The bottom of a frustrated band on an infinite orthogonal-dimer chain

The operator cᵢ† puts a particle on site i. H is the sum of h over all shifts of the site numbers by multiples of 4. Enclose the lowest one-particle energy E₀ for
  (a) h = (2c₁†c₂ + 2c₁†c₃ + 2c₂†c₃ − c₂†c₄ − c₃†c₄ − c₄†c₅ + h.c.) + 2c₁†c₁ + 2c₂†c₂ + 2c₃†c₃ + c₄†c₄
  (b) h = (2c₁†c₂ − c₁†c₃ + 2c₂†c₃ − c₂†c₄ − c₃†c₄ + 2c₄†c₅ + h.c.)
  (c) h = (−2c₁†c₂ − c₁†c₃ + c₂†c₃ − 2c₂†c₄ − c₃†c₄ − c₄†c₅ + h.c.) − c₁†c₁ + 2c₂†c₂
  (d) h = (c₁†c₂ − c₁†c₃ + c₂†c₃ + c₂†c₄ + c₃†c₄ + c₄†c₅ + h.c.) − c₁†c₁ + 2c₂†c₂ + c₃†c₃ − c₄†c₄

Bounds are rounded outwards (lower ones down, upper ones up). Percentages come from the rounded numbers as printed.

(a) For amplitudes that gain a phase z = exp(ik) per cell, H becomes
  [2, 2, 2, −z⁻¹]
  [2, 2, 2, −1]
  [2, 2, 2, −1]
  [−z, −1, −1, 1]
Making every hopping negative can only lower E₀, as replacing ψ by |ψ| shows. The least ratio Hψ/ψ of any positive ψ is then a lower bound (Barta). With all hoppings negative and z = 1, (5, 5, 5, 4) goes to (−14, −14, −14, −11), so E₀ ≥ −14/5 = −2.8.

With the true signs, and x = cos k in [−1, 1], the leading minors of H + 1.3 are
  3.3
  6.89
  12.337
  10.4x + 12.9051 ≥ 2.5051, least at x = −1
The last is never negative and the others are positive, so by Sylvester's criterion E₀ ≥ −1.3. But det(H + 1.2) = 9.6x + 8.8896 is −0.7104 at x = −1, so a level lies below −1.2.

Hence −1.3 ≤ E₀ ≤ −1.2, a gap of 3.4% of the upper bound's depth below the spectrum's mean (at 7/4). Numerically (uncertified) E₀ ≈ −1.2243, so the lower bound has 76% of the slack.

(b) Now H(z) is
  [0, 2, −1, 2z⁻¹]
  [2, 0, 2, −1]
  [−1, 2, 0, −1]
  [2z, −1, −1, 0]
With all hoppings negative and z = 1, (7, 7, 6, 6) goes to (−32, −32, −27, −27), so E₀ ≥ −32/7 ≥ −4.58.

With the true signs, the leading minors of H + 3.9 are
  3.9
  11.21
  16.219
  −7.6x + 12.5941 ≥ 4.9941, least at x = 1
So E₀ ≥ −3.9. But det(H + 3.8) = −7.2x + 1.7136 is −5.4864 at x = 1, so a level lies below −3.8.

Hence −3.9 ≤ E₀ ≤ −3.8, a gap of 2.6% of the upper bound's depth below the spectrum's mean (at 0). Numerically E₀ ≈ −3.8541, so the upper bound has 54% of the slack.

(c) Now H(z) is
  [−1, −2, −1, −z⁻¹]
  [−2, 2, 1, −2]
  [−1, 1, 0, −1]
  [−z, −2, −1, 0]
With all hoppings negative and z = 1, (9, 7, 6, 8) goes to (−37, −26, −24, −29), so E₀ ≥ −37/9 ≥ −4.12.

With the true signs, the leading minors of H + 3.4 are
  2.4
  8.96
  26.664
  −30x + 37.2976 ≥ 7.2976, least at x = 1
So E₀ ≥ −3.4. But det(H + 3.3) = −29x + 27.4691 is −1.5309 at x = 1, so a level lies below −3.3.

Hence −3.4 ≤ E₀ ≤ −3.3, a gap of 2.8% of the upper bound's depth below the spectrum's mean (at 1/4). Numerically E₀ ≈ −3.3184, so the lower bound has 82% of the slack.

(d) Now H(z) is
  [−1, 1, −1, z⁻¹]
  [1, 2, 1, 1]
  [−1, 1, 1, 1]
  [z, 1, 1, −1]
With all hoppings negative and z = 1, (9, 5, 6, 9) goes to (−29, −14, −17, −29), so E₀ ≥ −29/9 ≥ −3.23.

With the true signs, the leading minors of H + 2.6 are
  1.6
  6.36
  14.696
  −2x + 2.0336 ≥ 0.0336, least at x = 1
So E₀ ≥ −2.6. But det(H + 2.5) = −2x − 1.5625 is −3.5625 at x = 1, so a level lies below −2.5.

Hence −2.6 ≤ E₀ ≤ −2.5, a gap of 3.6% of the upper bound's depth below the spectrum's mean (at 1/4). Numerically E₀ ≈ −2.5992, so the upper bound has over 99% of the slack.